Which parts of the repulsion open the window

Example 1: aminocarbene, in 6-31G

Aminocarbene (CH₃N, SMILES [CH]N). Its nuclei are fixed at these points, in Å:
C 0.189 −0.753 0
N −0.027 0.523 0
H3 −0.777 −1.298 0
H4 −0.934 1.004 0
H5 0.769 1.15 0
We keep 12 electrons in 22 localized RHF/6-31G orbitals, and freeze 4 core electrons. Filled in Hartree–Fock: 1 = sp(C), 2 = σ(C–N), 3 = πz(C–N), 4 = σ(C–H3), 5 = σ(N–H4), 6 = σ(N–H5). Empty: 7 = σ*(C–N), 8 = πz*(C–N), 9 = σ*(C–H3), 10 = σ*(N–H4), 11 = σ*(N–H5). Outer (empty, and beyond the valence shells): 12–15 = s, px, py, pz on C; 16–19 = s, px, py, pz on N; 20 = s on H3; 21 = s on H4; 22 = s on H5.

H is the Hamiltonian in these orbitals, defined by its integrals rounded to doubles, and E₀ is its lowest singlet energy, in this finite basis and not the continuum. Energies are in millihartree, measured from the Hartree–Fock energy, rounded to −93.93404 hartree. Hartree–Fock means the solution that our iterations reach, which need not be the lowest. Bounds are proved, rounding errors included, and other numbers are only computed. The bounds are rounded outwards, and the windows between them come from the printed numbers. A solve can stop short of its optimum, usually by under 0.1 millihartree, so two solves of the same program can differ slightly.

A lower bound L comes from a semidefinite program that writes H − L as a sum of squares, plus terms that vanish at this electron number and spin. The P, Q and G conditions supply the squares O†O in which O is a sum of terms a_p a_q (P), of terms a†_p a†_q (Q), or of terms a†_p a_q and a constant (G). The T2′ condition supplies (C + u)†(C + u) + (C + v)(C + v)†, whose three-body parts cancel. Here C is a sum of cubic terms a†_p a_q a_r, and u and v are sums of single annihilators. The T1 condition supplies C†C + CC† with C a sum of terms a_p a_q a_r. For a singlet, T1 and T2′ each split by the spin of C, into a doublet and a quartet part. The quartet part of T2′ has no u or v, so it is plain T2. The dual program minimizes the energy over one- and two-electron density matrices that give the vanishing terms a zero mean and no allowed square a negative one. No real state need have these relaxed density matrices. A square's mean is a quadratic form in its coefficients, so each condition says that this form's matrix has no negative eigenvalue. To write it, we normal-order the terms with respect to Hartree–Fock, and count distinct products of spin-orbital operators as orthonormal.

In the tables of lower bounds, each row adds its own conditions to P, Q and G. T2′ there means its doublet part. Some rows restrict the index triples pqr of C, but not u and v. Occupied means filled in Hartree–Fock, and outer orbitals are the empty ones beyond the valence shells. Before the bound comes the lowest eigenvalue of the added matrix at the relaxed density matrices of P, Q and G (in the last row, of T1 and the T2 quartet at those of T2′), in thousandths. A negative eigenvalue is a violation, and any above −0.05 is shown as 0. Upper bounds come from selected-CI trial states of up to about a million determinants. For each state we try two or more choices of orbitals and starting point, suggested by a rough solve with the whole T2′ doublet, and keep the most promising. The number in brackets after each upper bound is the state's second-order perturbation correction, which estimates how far the bound is from the truth, unless the search has missed a lower state. Where a second-order correction has too many terms to sum, we estimate it from a random sample of them.

Write H as its Hartree–Fock energy plus F + V, where F is the Fock operator and V the repulsion, both normal-ordered with respect to Hartree–Fock. Without V the lower bound would be exact: the orbital energies have a gap of 501, and for any chemical potential μ in that gap, F − μ(N̂ − N) is a sum of squares, where N̂ counts the electrons and N is their number. To see what makes it inexact we now alter H, and let E₀ be the lowest singlet energy of each altered Hamiltonian.

First we raise the energy of every empty orbital in F by δ, which weakens the correlation. Let E₂ be the second-order (MP2) energy. From the second table on, the exponent is the power of E₂ that the window follows since the table before, wherever both windows exceed 0.02.

At δ = 2000, E₂ = −76.1 and E₀ ≤ −78.942 (−0.01).
conditions | T2′ triples | lowest eigenvalue | E₀ ≥ | window
P, Q and G alone | 0 | – | −96.426 | 17.484
T1 | – | −1.2 | −90.488 | 11.546
T2 quartet | – | −1.1 | −86.548 | 7.606
T2′ with p empty and q and r occupied, or the reverse | 2112 | −1.9 | −82.484 | 3.542
T2′ in full | 10648 | −3.4 | −79.010 | 0.068
T2′, T1 and the T2 quartet | – | 0 | −79.010 | 0.068

At δ = 800, E₂ = −116.5 and E₀ ≤ −124.192 (−0.06).
conditions | T2′ triples | lowest eigenvalue | E₀ ≥ | window | exponent
P, Q and G alone | 0 | – | −153.990 | 29.798 | 1.3
T1 | – | −3.4 | −143.856 | 19.664 | 1.3
T2 quartet | – | −3.2 | −138.447 | 14.255 | 1.5
T2′ with p empty and q and r occupied, or the reverse | 2112 | −4.8 | −133.589 | 9.397 | 2.3
T2′ in full | 10648 | −8.8 | −124.493 | 0.301 | 3.5
T2′, T1 and the T2 quartet | – | 0 | −124.493 | 0.301 | 3.5

At δ = 150, E₂ = −165.4 and E₀ ≤ −185.351 (−0.28).
conditions | T2′ triples | lowest eigenvalue | E₀ ≥ | window | exponent
P, Q and G alone | 0 | – | −236.400 | 51.049 | 1.5
T1 | – | −9.7 | −220.102 | 34.751 | 1.6
T2 quartet | – | −8.2 | −213.552 | 28.201 | 1.9
T2′ with p empty and q and r occupied, or the reverse | 2112 | −12.1 | −209.716 | 24.365 | 2.7
T2′ in full | 10648 | −22.4 | −186.602 | 1.251 | 4.1
T2′, T1 and the T2 quartet | – | 0 | −186.602 | 1.251 | 4.1

At δ = 0, E₂ = −183.8 and E₀ ≤ −212.362 (−0.47).
conditions | T2′ triples | lowest eigenvalue | E₀ ≥ | window | exponent
P, Q and G alone | 0 | – | −275.994 | 63.632 | 2.1
T1 | – | −14.1 | −257.070 | 44.708 | 2.4
T2 quartet | – | −11.3 | −250.092 | 37.730 | 2.8
T2′ with p empty and q and r occupied, or the reverse | 2112 | −17.0 | −249.134 | 36.772 | 3.9
T2′ in full | 10648 | −31.7 | −214.540 | 2.178 | 5.3
T2′, T1 and the T2 quartet | – | −0.1 | −214.540 | 2.178 | 5.3

At δ = −100, E₂ = −199.0 and E₀ ≤ −239.096 (−0.80).
conditions | T2′ triples | lowest eigenvalue | E₀ ≥ | window | exponent
P, Q and G alone | 0 | – | −321.884 | 82.788 | 3.3
T1 | – | −26.0 | −298.841 | 59.745 | 3.6
T2 quartet | – | −19.3 | −291.506 | 52.410 | 4.1
T2′ with p empty and q and r occupied, or the reverse | 2112 | −20.0 | −302.014 | 62.918 | 6.8
T2′ in full | 10648 | −50.2 | −243.320 | 4.224 | 8.3
T2′, T1 and the T2 quartet | – | −0.8 | −243.320 | 4.224 | 8.3

Now we go back to the true F and V, but keep only some classes of V's terms. The class (pq|rs) holds the terms that move one electron from q to p and another from s to r, and their adjoints, where f is a filled orbital and e an empty one.
- (fe|fe): double excitations.
- (fe|ef): exchange between a hole and a particle.
- (ff|ee): attraction between a hole and a particle.
- (ff|ff): scattering of two holes.
- (ee|ee): scattering of two particles.
- (ff|fe): a hole making a particle–hole pair.
- (ee|fe): a particle making a particle–hole pair.
We start from all of them. Each round tries removing each class but the double excitations, and keeps the removal that leaves the narrowest T2′ window. We never keep the attraction without both kinds of scattering, which balance it. Before each result we give the first-order change in energy, from the previous trial state. The count of electrons is for the new trial state.

Round 1.
removed | first-order change | electrons in empty orbitals | E₀ ≤ | with P, Q and G, ≥ | window | lowest T2′ eigenvalue | with T2′, ≥ | window
(fe|ef) | −79.1 | 0.651 | −368.75 (−2.7) | −531.13 | 162.38 | −97.0 | −379.60 | 10.85
(ff|ee) | 264.0 | 0.042 | −102.88 (−0.02) | −106.88 | 4.00 | −1.1 | −103.50 | 0.62
(ff|ff) and (ff|ee) | 193.5 | 0.056 | −117.33 (−0.04) | −127.53 | 10.20 | −2.5 | −117.96 | 0.63
(ee|ee) and (ff|ee) | 192.5 | 0.057 | −118.20 (−0.04) | −127.69 | 9.49 | −2.4 | −118.86 | 0.66
(ff|fe) | 6.3 | 0.259 | −225.32 (−0.82) | −356.37 | 131.05 | −76.9 | −233.95 | 8.63
(ee|fe) | 14.1 | 0.246 | −220.38 (−0.66) | −355.06 | 134.68 | −90.1 | −228.37 | 7.99
We remove (ff|ee).

Round 2.
removed | first-order change | electrons in empty orbitals | E₀ ≤ | with P, Q and G, ≥ | window | lowest T2′ eigenvalue | with T2′, ≥ | window
(fe|ef) | −19.7 | 0.067 | −129.19 (−0.04) | −134.79 | 5.60 | −1.4 | −130.47 | 1.28
(ff|ff) | −12.4 | 0.056 | −117.33 (−0.04) | −127.53 | 10.20 | −2.5 | −117.96 | 0.63
(ee|ee) | −13.1 | 0.057 | −118.20 (−0.04) | −127.69 | 9.49 | −2.4 | −118.86 | 0.66
(ff|fe) | 0.5 | 0.044 | −104.67 (−0.02) | −109.27 | 4.60 | −1.2 | −105.29 | 0.62
(ee|fe) | 1.6 | 0.043 | −104.10 (−0.02) | −108.82 | 4.72 | −1.2 | −104.68 | 0.58
We remove (ee|fe).

Round 3.
removed | first-order change | electrons in empty orbitals | E₀ ≤ | with P, Q and G, ≥ | window | lowest T2′ eigenvalue | with T2′, ≥ | window
(fe|ef) | −20.6 | 0.071 | −132.24 (−0.04) | −139.09 | 6.85 | −1.6 | −133.54 | 1.30
(ff|ff) | −12.7 | 0.058 | −118.99 (−0.05) | −131.03 | 12.04 | −2.8 | −119.58 | 0.59
(ee|ee) | −13.3 | 0.058 | −119.77 (−0.04) | −130.63 | 10.86 | −2.6 | −120.37 | 0.60
(ff|fe) | 4.7 | 0.041 | −101.85 (−0.01) | −105.57 | 3.72 | −1.1 | −102.29 | 0.44
We remove (ff|fe).

Round 4.
removed | first-order change | electrons in empty orbitals | E₀ ≤ | with P, Q and G, ≥ | window | lowest T2′ eigenvalue | with T2′, ≥ | window
(fe|ef) | −19.1 | 0.063 | −127.26 (−0.02) | −132.18 | 4.92 | −1.3 | −128.19 | 0.93
(ff|ff) | −12.0 | 0.054 | −115.82 (−0.02) | −125.44 | 9.62 | −2.4 | −116.24 | 0.42
(ee|ee) | −12.7 | 0.054 | −116.68 (−0.02) | −125.60 | 8.92 | −2.3 | −117.11 | 0.43
We remove (ff|ff).

Last, we sort V's terms by how local they are. Put each empty orbital with the filled orbital that it has the largest exchange integral with. That gives the domains {1, 12–15}, {2, 7}, {3, 8, 16, 19}, {4, 9, 20}, {5, 10, 17, 21} and {6, 11, 18, 22}, each with one pair of electrons. We keep all of F. The only terms that the last row lacks are those that transfer two electrons between domains.
terms kept | first-order change | electrons in empty orbitals | E₀ ≤ | with P, Q and G, ≥ | window | lowest T2′ eigenvalue | with T2′, ≥ | window
all four indices in one domain | – | 0.108 | −91.74 (0.00) | −92.57 | 0.83 | −25.2 | −91.76 | 0.02
also those that leave each electron in its own domain | 0.1 | 0.149 | −154.09 (−0.01) | −164.28 | 10.19 | −24.7 | −154.40 | 0.31
also those that swap electrons between two domains | 10.0 | 0.163 | −152.85 (−0.01) | −173.08 | 20.23 | −24.7 | −153.29 | 0.44
also those that transfer one electron in all | 6.7 | 0.193 | −193.09 (−0.24) | −247.60 | 54.51 | −33.1 | −194.67 | 1.58

Example 2: aminocarbene with its C–H3 bond stretched to 2.25 Å, in 6-31G

The definitions and methods carry over from above, with every symbol now referring to this example.

Aminocarbene (CH₃N, SMILES [CH]N), with its C–H3 bond stretched from 1.11 to 2.25 Å. Its nuclei are fixed at these points, in Å:
C 0.251 −0.718 0
N 0.035 0.558 0
H3 −1.709 −1.822 0
H4 −0.872 1.039 0
H5 0.831 1.185 0
We keep 12 electrons in 22 localized RHF/6-31G orbitals, and freeze 4 core electrons. Filled in Hartree–Fock: 1 = sp(C), 2 = σ(C–N), 3 = πz(C–N), 4 = σ(C–H3), 5 = σ(N–H4), 6 = σ(N–H5). Empty: 7 = σ*(C–N), 8 = πz*(C–N), 9 = σ*(C–H3), 10 = σ*(N–H4), 11 = σ*(N–H5). Outer (empty, and beyond the valence shells): 12–15 = s, px, py, pz on C; 16–19 = s, px, py, pz on N; 20 = s on H3; 21 = s on H4; 22 = s on H5.

Energies are in millihartree, measured from the Hartree–Fock energy, rounded to −93.78272 hartree.

We use the doublet part of T2′, in which C has spin ½ and is a sum of terms E_pq a_r, where E_pq = a†_p↑ a_q↑ + a†_p↓ a_q↓.

In the tables of lower bounds, each row adds its own conditions to P, Q and G. Before the bound comes the lowest eigenvalue of the added matrix at the relaxed density matrices of P, Q and G, in thousandths.

Write H as its Hartree–Fock energy plus F + V, where F is the Fock operator and V the repulsion, both normal-ordered with respect to Hartree–Fock. Without V the lower bound would be exact: the orbital energies have a gap of 350, and for any chemical potential μ in that gap, F − μ(N̂ − N) is a sum of squares, where N̂ counts the electrons and N is their number.

First we raise the energy of every empty orbital in F by δ, which weakens the correlation.

At δ = 2000, E₂ = −77.8 and E₀ ≤ −80.281 (−0.01).
conditions | T2′ triples | lowest eigenvalue | E₀ ≥ | window
P, Q and G alone | 0 | – | −98.361 | 18.080
T2′ with no outer index | 1331 | −2.1 | −92.683 | 12.402
T2′ in full | 10648 | −3.6 | −80.351 | 0.070

At δ = 500, E₂ = −143.4 and E₀ ≤ −155.879 (−0.12).
conditions | T2′ triples | lowest eigenvalue | E₀ ≥ | window | exponent
P, Q and G alone | 0 | – | −194.381 | 38.502 | 1.2
T2′ with no outer index | 1331 | −9.7 | −181.814 | 25.935 | 1.2
T2′ in full | 10648 | −15.0 | −156.462 | 0.583 | 3.5

At δ = 150, E₂ = −182.6 and E₀ ≤ −211.755 (−0.38).
conditions | T2′ triples | lowest eigenvalue | E₀ ≥ | window | exponent
P, Q and G alone | 0 | – | −266.777 | 55.022 | 1.5
T2′ with no outer index | 1331 | −19.1 | −249.228 | 37.473 | 1.5
T2′ in full | 10648 | −28.2 | −213.323 | 1.568 | 4.1

At δ = 0, E₂ = −209.7 and E₀ ≤ −266.682 (−0.83).
conditions | T2′ triples | lowest eigenvalue | E₀ ≥ | window | exponent
P, Q and G alone | 0 | – | −337.409 | 70.727 | 1.8
T2′ with no outer index | 1331 | −29.6 | −315.108 | 48.426 | 1.9
T2′ in full | 10648 | −42.3 | −270.048 | 3.366 | 5.5

At δ = −100, E₂ = −235.8 and E₀ ≤ −352.453 (−1.4).
conditions | T2′ triples | lowest eigenvalue | E₀ ≥ | window | exponent
P, Q and G alone | 0 | – | −441.130 | 88.677 | 1.9
T2′ with no outer index | 1331 | −46.4 | −412.457 | 60.004 | 1.8
T2′ in full | 10648 | −62.9 | −359.166 | 6.713 | 5.9

Now we go back to the true F and V, but keep only some classes of V's terms.
We start from all of them.

Round 1.
removed | first-order change | electrons in empty orbitals | E₀ ≤ | with P, Q and G, ≥ | window | lowest T2′ eigenvalue | with T2′, ≥ | window
(fe|ef) | −133.9 | 1.729 | −542.93 (−4.4) | −752.96 | 210.03 | −161.7 | −563.21 | 20.28
(ff|ee) | 551.4 | 0.053 | −110.12 (−0.02) | −114.31 | 4.19 | −1.2 | −110.93 | 0.81
(ff|ff) and (ff|ee) | 404.6 | 0.073 | −126.68 (−0.04) | −137.21 | 10.53 | −2.9 | −127.54 | 0.86
(ee|ee) and (ff|ee) | 393.6 | 0.075 | −128.99 (−0.04) | −139.29 | 10.30 | −2.9 | −129.88 | 0.89
(ff|fe) | 14.6 | 0.624 | −283.29 (−1.3) | −486.66 | 203.37 | −187.6 | −304.84 | 21.55
(ee|fe) | 39.0 | 0.584 | −270.62 (−1.1) | −457.12 | 186.50 | −153.0 | −289.18 | 18.56
We remove (ff|ee).

Round 2.
removed | first-order change | electrons in empty orbitals | E₀ ≤ | with P, Q and G, ≥ | window | lowest T2′ eigenvalue | with T2′, ≥ | window
(fe|ef) | −22.1 | 0.086 | −140.07 (−0.04) | −146.37 | 6.30 | −1.6 | −141.82 | 1.75
(ff|ff) | −13.9 | 0.073 | −126.68 (−0.04) | −137.21 | 10.53 | −2.9 | −127.54 | 0.86
(ee|ee) | −15.6 | 0.075 | −128.99 (−0.04) | −139.29 | 10.30 | −2.9 | −129.88 | 0.89
(ff|fe) | 0.5 | 0.054 | −112.04 (−0.03) | −117.03 | 4.99 | −1.3 | −112.83 | 0.79
(ee|fe) | 3.0 | 0.052 | −110.79 (−0.02) | −115.85 | 5.06 | −1.3 | −111.53 | 0.74
We remove (ee|fe).

Round 3.
removed | first-order change | electrons in empty orbitals | E₀ ≤ | with P, Q and G, ≥ | window | lowest T2′ eigenvalue | with T2′, ≥ | window
(fe|ef) | −22.7 | 0.086 | −141.85 (−0.05) | −149.69 | 7.84 | −1.9 | −143.55 | 1.70
(ff|ff) | −14.1 | 0.073 | −127.61 (−0.05) | −140.33 | 12.72 | −3.3 | −128.41 | 0.80
(ee|ee) | −15.7 | 0.074 | −129.68 (−0.05) | −141.52 | 11.84 | −3.2 | −130.46 | 0.78
(ff|fe) | 4.8 | 0.050 | −108.50 (−0.01) | −112.27 | 3.77 | −1.2 | −109.05 | 0.55
We remove (ff|fe).

Round 4.
removed | first-order change | electrons in empty orbitals | E₀ ≤ | with P, Q and G, ≥ | window | lowest T2′ eigenvalue | with T2′, ≥ | window
(fe|ef) | −21.2 | 0.078 | −136.76 (−0.02) | −142.01 | 5.25 | −1.5 | −137.99 | 1.23
(ff|ff) | −13.4 | 0.068 | −124.31 (−0.02) | −134.02 | 9.71 | −2.8 | −124.88 | 0.57
(ee|ee) | −14.9 | 0.070 | −126.41 (−0.02) | −135.79 | 9.38 | −2.8 | −126.98 | 0.57
We remove (ff|ff).

Last, we sort V's terms by how local they are. Put each empty orbital with the filled orbital that it has the largest exchange integral with. That gives the domains {1, 12–15}, {2, 7}, {3, 8, 16, 19}, {4, 9, 20}, {5, 10, 17, 21} and {6, 11, 18, 22}, each with one pair of electrons.
terms kept | first-order change | electrons in empty orbitals | E₀ ≤ | with P, Q and G, ≥ | window | lowest T2′ eigenvalue | with T2′, ≥ | window
all four indices in one domain | – | 0.373 | −130.93 (0.00) | −132.17 | 1.24 | −21.6 | −130.99 | 0.06
also those that leave each electron in its own domain | −0.4 | 0.496 | −196.06 (−0.03) | −208.88 | 12.82 | −19.1 | −196.63 | 0.57
also those that swap electrons between two domains | 12.1 | 0.473 | −193.89 (−0.02) | −218.08 | 24.19 | −26.0 | −194.74 | 0.85
also those that transfer one electron in all | 3.7 | 0.551 | −245.18 (−0.59) | −310.48 | 65.30 | −36.9 | −247.88 | 2.70

Example 3: aminocarbene with its C–H3 bond stretched to 1.30 Å, in 6-31G

The definitions and methods carry over from above, with every symbol now referring to this example.

Aminocarbene (CH₃N, SMILES [CH]N), with its C–H3 bond stretched from 1.11 to 1.30 Å. Its nuclei are fixed at these points, in Å:
C 0.2 −0.748 0
N −0.017 0.529 0
H3 −0.933 −1.385 0
H4 −0.924 1.01 0
H5 0.779 1.156 0
We keep 12 electrons in 22 localized RHF/6-31G orbitals, and freeze 4 core electrons. Filled in Hartree–Fock: 1 = sp(C), 2 = σ(C–N), 3 = πz(C–N), 4 = σ(C–H3), 5 = σ(N–H4), 6 = σ(N–H5). Empty: 7 = σ*(C–N), 8 = πz*(C–N), 9 = σ*(C–H3), 10 = σ*(N–H4), 11 = σ*(N–H5). Outer (empty, and beyond the valence shells): 12–15 = s, px, py, pz on C; 16–19 = s, px, py, pz on N; 20 = s on H3; 21 = s on H4; 22 = s on H5.

Energies are in millihartree, measured from the Hartree–Fock energy, rounded to −93.91791 hartree.

The T1 condition supplies C†C + CC† with C a sum of terms a_p a_q a_r. For a singlet, T1 and T2′ each split by the spin of C, into a doublet and a quartet part. The quartet part of T2′ has no u or v, so it is plain T2.

In the tables of lower bounds, each row adds its own conditions to P, Q and G. T2′ there means its doublet part. Before the bound comes the lowest eigenvalue of the added matrix at the relaxed density matrices of P, Q and G (in the last row, of T1 and the T2 quartet at those of T2′), in thousandths.

Write H as its Hartree–Fock energy plus F + V, where F is the Fock operator and V the repulsion, both normal-ordered with respect to Hartree–Fock. Without V the lower bound would be exact: the orbital energies have a gap of 500, and for any chemical potential μ in that gap, F − μ(N̂ − N) is a sum of squares, where N̂ counts the electrons and N is their number.

First we replace V by λV, to see how fast each window opens. Second order (MP2) gives E₀ ≈ −187.8 λ². From the second table on, the exponent is the power of λ that the window follows since the table before, wherever both windows exceed 0.02.

At λ = 0.4, second order gives −30.0, and E₀ ≤ −31.257 (0.00).
conditions | T2′ triples | lowest eigenvalue | E₀ ≥ | window
P, Q and G alone | 0 | – | −38.532 | 7.275
T2 quartet | – | −1.2 | −34.640 | 3.383
T2′ with at least one index occupied | 6552 | −3.5 | −31.341 | 0.084
T2′ in full | 10648 | −3.5 | −31.288 | 0.031
T2′, T1 and the T2 quartet | – | 0 | −31.288 | 0.031

At λ = 0.6, second order gives −67.6, and E₀ ≤ −72.401 (−0.03).
conditions | T2′ triples | lowest eigenvalue | E₀ ≥ | window | exponent
P, Q and G alone | 0 | – | −90.390 | 17.989 | 2.2
T2 quartet | – | −3.2 | −81.414 | 9.013 | 2.4
T2′ with at least one index occupied | 6552 | −9.0 | −72.836 | 0.435 | 4.1
T2′ in full | 10648 | −9.1 | −72.579 | 0.178 | 4.3
T2′, T1 and the T2 quartet | – | 0 | −72.579 | 0.178 | 4.3

At λ = 0.8, second order gives −120.2, and E₀ ≤ −133.496 (−0.14).
conditions | T2′ triples | lowest eigenvalue | E₀ ≥ | window | exponent
P, Q and G alone | 0 | – | −169.454 | 35.958 | 2.4
T2 quartet | – | −6.5 | −153.071 | 19.575 | 2.7
T2′ with at least one index occupied | 6552 | −18.6 | −135.119 | 1.623 | 4.6
T2′ in full | 10648 | −18.8 | −134.203 | 0.707 | 4.8
T2′, T1 and the T2 quartet | – | 0 | −134.203 | 0.707 | 4.8

At λ = 1, second order gives −187.8, and E₀ ≤ −218.408 (−0.50).
conditions | T2′ triples | lowest eigenvalue | E₀ ≥ | window | exponent
P, Q and G alone | 0 | – | −283.734 | 65.326 | 2.7
T2 quartet | – | −12.2 | −257.368 | 38.960 | 3.1
T2′ with at least one index occupied | 6552 | −35.0 | −223.550 | 5.142 | 5.2
T2′ in full | 10648 | −35.5 | −220.725 | 2.317 | 5.3
T2′, T1 and the T2 quartet | – | −0.1 | −220.725 | 2.317 | 5.3

At λ = 1.3, second order gives −317.4, and E₀ ≤ −406.460 (−2.8).
conditions | T2′ triples | lowest eigenvalue | E₀ ≥ | window | exponent
P, Q and G alone | 0 | – | −566.032 | 159.572 | 3.4
T2 quartet | – | −41.7 | −518.418 | 111.958 | 4.0
T2′ with at least one index occupied | 6552 | −83.1 | −440.723 | 34.263 | 7.2
T2′ in full | 10648 | −90.0 | −423.138 | 16.678 | 7.5
T2′, T1 and the T2 quartet | – | −4.1 | −422.036 | 15.576 | 7.3

Now we go back to the true F and V, but keep only some classes of V's terms.
We start from the double excitations alone. Each round tries adding each other class, and keeps the addition that leaves the narrowest T2′ window.

Round 1.
added | first-order change | electrons in empty orbitals | E₀ ≤ | with P, Q and G, ≥ | window | lowest T2′ eigenvalue | with T2′, ≥ | window
nothing, so (fe|fe) alone | – | 0.142 | −186.62 (−0.13) | −229.87 | 43.25 | −17.6 | −186.79 | 0.17
(fe|ef) | 70.1 | 0.081 | −138.85 (−0.04) | −168.62 | 29.77 | −10.8 | −139.02 | 0.17
(ff|ee), (ff|ff) and (ee|ee) | −82.9 | 0.534 | −349.17 (−1.1) | −488.01 | 138.84 | −103.0 | −355.16 | 5.99
(ff|ff) | 43.9 | 0.092 | −152.87 (−0.04) | −164.87 | 12.00 | −3.2 | −154.00 | 1.13
(ee|ee) | 46.6 | 0.091 | −151.00 (−0.04) | −163.79 | 12.79 | −3.4 | −152.06 | 1.06
(ff|fe) | 0.0 | 0.172 | −199.67 (−0.37) | −269.62 | 69.95 | −28.6 | −201.24 | 1.57
(ee|fe) | 0.0 | 0.182 | −204.63 (−0.53) | −281.41 | 76.78 | −33.2 | −206.79 | 2.16
We add (fe|ef).

Round 2.
added | first-order change | electrons in empty orbitals | E₀ ≤ | with P, Q and G, ≥ | window | lowest T2′ eigenvalue | with T2′, ≥ | window
(ff|ee), (ff|ff) and (ee|ee) | −44.8 | 0.202 | −209.63 (−0.19) | −270.53 | 60.90 | −32.2 | −211.40 | 1.77
(ff|ff) | 25.1 | 0.056 | −118.52 (−0.02) | −127.48 | 8.96 | −2.4 | −118.97 | 0.45
(ee|ee) | 26.7 | 0.056 | −117.35 (−0.02) | −127.00 | 9.65 | −2.5 | −117.80 | 0.45
(ff|fe) | 0.0 | 0.089 | −143.70 (−0.12) | −184.22 | 40.52 | −14.1 | −144.31 | 0.61
(ee|fe) | 0.0 | 0.091 | −145.44 (−0.15) | −187.54 | 42.10 | −15.8 | −146.13 | 0.69
We add (ff|ff).

Round 3.
added | first-order change | electrons in empty orbitals | E₀ ≤ | with P, Q and G, ≥ | window | lowest T2′ eigenvalue | with T2′, ≥ | window
(ff|ee) and (ee|ee) | −49.0 | 0.202 | −209.63 (−0.19) | −270.53 | 60.90 | −32.2 | −211.40 | 1.77
(ee|ee) | 18.1 | 0.042 | −103.12 (−0.01) | −106.84 | 3.72 | −1.1 | −103.58 | 0.46
(ff|fe) | 0.0 | 0.060 | −121.63 (−0.05) | −132.63 | 11.00 | −2.7 | −122.25 | 0.62
(ee|fe) | 0.0 | 0.062 | −122.81 (−0.05) | −134.17 | 11.36 | −2.9 | −123.54 | 0.73
We add (ee|ee).

Last, we sort V's terms by how local they are. Put each empty orbital with the filled orbital that it has the largest exchange integral with. That gives the domains {1, 12–15}, {2, 7}, {3, 8, 16, 19}, {4, 9, 20}, {5, 10, 17, 21} and {6, 11, 18, 22}, each with one pair of electrons.
terms kept | first-order change | electrons in empty orbitals | E₀ ≤ | with P, Q and G, ≥ | window | lowest T2′ eigenvalue | with T2′, ≥ | window
all four indices in one domain | – | 0.123 | −96.82 (0.00) | −97.75 | 0.93 | −25.8 | −96.85 | 0.03
also those that leave each electron in its own domain | 0.0 | 0.165 | −159.28 (−0.01) | −169.86 | 10.58 | −24.1 | −159.62 | 0.34
also those that swap electrons between two domains | 9.7 | 0.181 | −158.38 (−0.01) | −179.26 | 20.88 | −24.8 | −158.87 | 0.49
also those that transfer one electron in all | 7.1 | 0.208 | −198.26 (−0.26) | −254.08 | 55.82 | −33.9 | −199.93 | 1.67